Spectral gap of a quantum graph with 14 vertices and 15 wires

The wires are AB, AC, AK, BE, BL, CD, CE, DF, DG, EJ, FI, FM, GH, GJ, JN of length 1. The Hamiltonian is −d²/dx², with ψ continuous and outgoing slopes that add up to zero at each vertex, so λ₁ = 0. Bound the gap λ₂. Which wire's length matters most?

Bounds are rounded outwards (lower ones down, upper ones up). Percentages and ratios come from the printed bounds.

Cutting AK, BL, DF, FI, FM, GH or JN disconnects the graph, so rearrangement compares it only with an interval of the same length 15 (Nicaise): λ₂ ≥ π²/225 ≥ 0.0438.

From above, take ψ linear on each wire, with A = −5, B = −5, C = −2, D = 3, E = −3, F = 9, G = 1, H = 1, I = 10, J = −1, K = −5, L = −6, M = 10, N = −1.

wire | ℓ | ∫ψ′² | ∫ψ | ∫ψ²
AB | 1 | 0 | −5 | 25
AC | 1 | 9 | −7/2 | 13
AK | 1 | 0 | −5 | 25
BE | 1 | 4 | −4 | 49/3
BL | 1 | 1 | −11/2 | 91/3
CD | 1 | 25 | 1/2 | 7/3
CE | 1 | 1 | −5/2 | 19/3
DF | 1 | 36 | 6 | 39
DG | 1 | 4 | 2 | 13/3
EJ | 1 | 4 | −2 | 13/3
FI | 1 | 1 | 19/2 | 271/3
FM | 1 | 1 | 19/2 | 271/3
GH | 1 | 0 | 1 | 1
GJ | 1 | 4 | 0 | 1/3
JN | 1 | 0 | −1 | 1
all | 15 | 90 | 0 | 349

Its mean is zero, so λ₂ ≤ 90/349 = 90/349 ≤ 0.2579.

On all such functions, ∫ψ′² − 0.24∫ψ² has the diagonal (2.76, 2.76, 2.76, 2.76, 2.76, 2.76, 2.76, 0.92, 0.92, 2.76, 0.92, 0.92, 0.92, 0.92) and the off-diagonals −1.04 for ℓ = 1. Of its pivots 2.76, 2.37, 2.30, 2.29, 1.53, 2.25, 2.13, 0.412, 0.380, 0.019, −27.1, 1.18, 0.064, 0.429, one is negative, so these functions' gap exceeds 0.24. The rest of a general ψ vanishes at the vertices, adds its energy without a cross term, and costs at least π². By Cauchy–Schwarz, 1/λ₂ ≤ 1/0.24 + 1/π², so λ₂ ≥ 0.2343. Dividing the wires into equal elements, the same two arguments give:

length | nodes | lower | upper | width/upper | time
1 | 14 | 0.2476 | 0.2540 | 2.5% | 1 ms
1/2 | 29 | 0.2484 | 0.2501 | 0.68% | 2 ms
1/4 | 59 | 0.24870 | 0.24910 | 0.16% | 6 ms
1/8 | 119 | 0.248755 | 0.248854 | 0.040% | 10 ms

On a wire of length ℓ, a solution of energy k² is fixed by its end values, which allows an exact count. The number of levels below k² is Σ⌊kℓ/π⌋ plus the number of negative Gaussian pivots of the vertex matrix with diagonal Σ cot kℓ and off-diagonals −1/sin kℓ.

Here every kℓ is below π, so only the pivots count.

k | pivots, A to N | count
0.49877 | 5.51, 4.71, 4.58, 4.55, 3.01, 4.46, 4.21, 0.799, 0.725, −0.447, 6.06, 2.07, 0.023, 0.00036 | 1
0.49878 | 5.51, 4.71, 4.58, 4.55, 3.01, 4.46, 4.21, 0.799, 0.725, −0.447, 6.05, 2.07, 0.023, −0.0032 | 2

The count alone gives 0.2487715 ≤ λ₂ ≤ 0.2487815, and its lower bound is 5.7 times the first one.

Shortening a wire cannot lower λ₂. Here each in turn loses a length of 1/2.

wire | trial ψ at its vertices | new λ₂ ≥ | new λ₂ ≤ | change of midpoint
DF | 3, 9 | 0.30770 | 0.30771 | +24%
CD | −2, 3 | 0.29034 | 0.29035 | +17%
AC | −5, −2 | 0.26506 | 0.26507 | +6.5%
BE | −5, −3 | 0.26129 | 0.26130 | +5.0%
DG | 3, 1 | 0.25558 | 0.25559 | +2.7%
EJ | −3, −1 | 0.25558 | 0.25559 | +2.7%
GJ | 1, −1 | 0.25814 | 0.25815 | +3.8%
BL | −5, −6 | 0.25977 | 0.25978 | +4.4%
CE | −2, −3 | 0.25399 | 0.25400 | +2.1%
FI | 9, 10 | 0.28368 | 0.28369 | +14%
FM | 9, 10 | 0.28368 | 0.28369 | +14%
AB | −5, −5 | 0.25822 | 0.25823 | +3.8%
AK | −5, −5 | 0.25736 | 0.25737 | +3.5%
GH | 1, 1 | 0.24934 | 0.24935 | +0.23%
JN | −1, −1 | 0.24934 | 0.24935 | +0.23%

Among these, the largest rise is 24%, for DF.